Delsarte–Yudin bounds for 8 particles on the sphere S³ with the double-Gaussian potential exp(−0.6r²) − 0.25 exp(−0.15r²)

N = 8 classical particles lie on the unit sphere in ℝ⁴, and r is the chord between two. The energy E sums exp(−0.6r²) − 0.25 exp(−0.15r²) over all 28 pairs, and E₀ is its minimum. Particles may coincide.

Bounds, including those on the energy's second difference in N, are rounded outwards (lower ones down, upper ones up). Gaps and the slack on the trial come from the printed bounds.

Write exp(−0.6r²) − 0.25 exp(−0.15r²) as f(t), with t = x·y = 1 − r²/2. The zonal polynomials of S³ are P₁ = t, P₂ = (4t² − 1)/3, P₃ = 2t³ − t, P₄ = (16t⁴ − 12t² + 1)/5, P₅ = (16t⁵ − 16t³ + 3t)/3, … By the addition theorem, each structure factor S_k = 1 + (1/4) Σ_pairs P_k(t) is a sum of squares. For h = Σ c_k P_k,
E = 32 c₀ − 4 h(1) + Σ_pairs (f − h) + 4 Σ_(k≥1) c_k S_k,
so E₀ ≥ 32 c₀ − 4 h(1) if h ≤ f and c₁, c₂, … ≥ 0. Numerically f = 0.171 + 0.351 P₁ + 0.172 P₂ + 0.0462 P₃ + 0.00861 P₄ + 0.00123 P₅ + 0.000143 P₆ + (1.39×10⁻⁵) P₇ + (1.17×10⁻⁶) P₈ + … No coefficient with 1 ≤ k ≤ 20 is below −10⁻⁵.

Linear programs find h, and interval arithmetic proves h ≤ f. The dual optimum (uncertified) gives a particle w partners at each contact point t, and its first negative S_k shows the least degree worth trying next.
degree | t (w) with w ≥ 0.01 | f(t) | lower bound | next S_k ≤ −0.002 (k ≤ 20) | seconds
1 | −0.143 (7) | 0.076 | 2.136 | S₂ = −1.1 | 0.04
2 | −1 (1), 0 (6) | −0.046, 0.116 | 2.5978119 | – | 0.03

The best of 300 descents has, numerically, the same distances around every particle. Its pairs lie at t = −1 (×4), 0 (×24), where f = −0.04648, 0.1160. Its S_k start 0, 0, 0, 3.2, 0, 1.1, 0, 2.7. Its verified energy gives 2.5978119 ≤ E₀ ≤ 2.5978120. Random positions average 4.801, so the correlation energy (the amount that the upper bound saves) is 2.203. Relative to the correlation energy, the gap is 21% at degree 1 and under 0.0001% at 2.

A short certificate is exactly
h = 0.15182 + 0.3059 P₁ + 0.1075 P₂,
with h ≤ f proved on 12 subintervals. It has h(1) = 0.56522 against f(1) = 0.75, so E₀ ≥ 2.597360. Its slack on the trial is 0.000452. From unrounded values, the S_k supply under 0.1% of that. The table shares out the rest, assigning the trial's pairs to the nearest local minimum of f − h.
t | P₁, P₂ | f | h | pairs | share of slack
−1 | −1, 1 | −0.04648 | −0.04658 | 4 | 84.1%
0.0002 | 0.0002, −0.333 | 0.11605 | 0.11605 | 24 | 15.9%

The same h gives E₀ ≥ 0.07591N² − 0.28261N for every N.
N | lower | upper
6 | 1.0371 | 1.0793
7 | 1.7413 | 1.7806
8 | 2.597360 | 2.5978120
9 | 3.6052 | 3.7008
10 | 4.764 | 4.920
With the best bounds for 8, this puts E₀(9) − 2E₀(8) + E₀(7) between 0.15 and 0.29.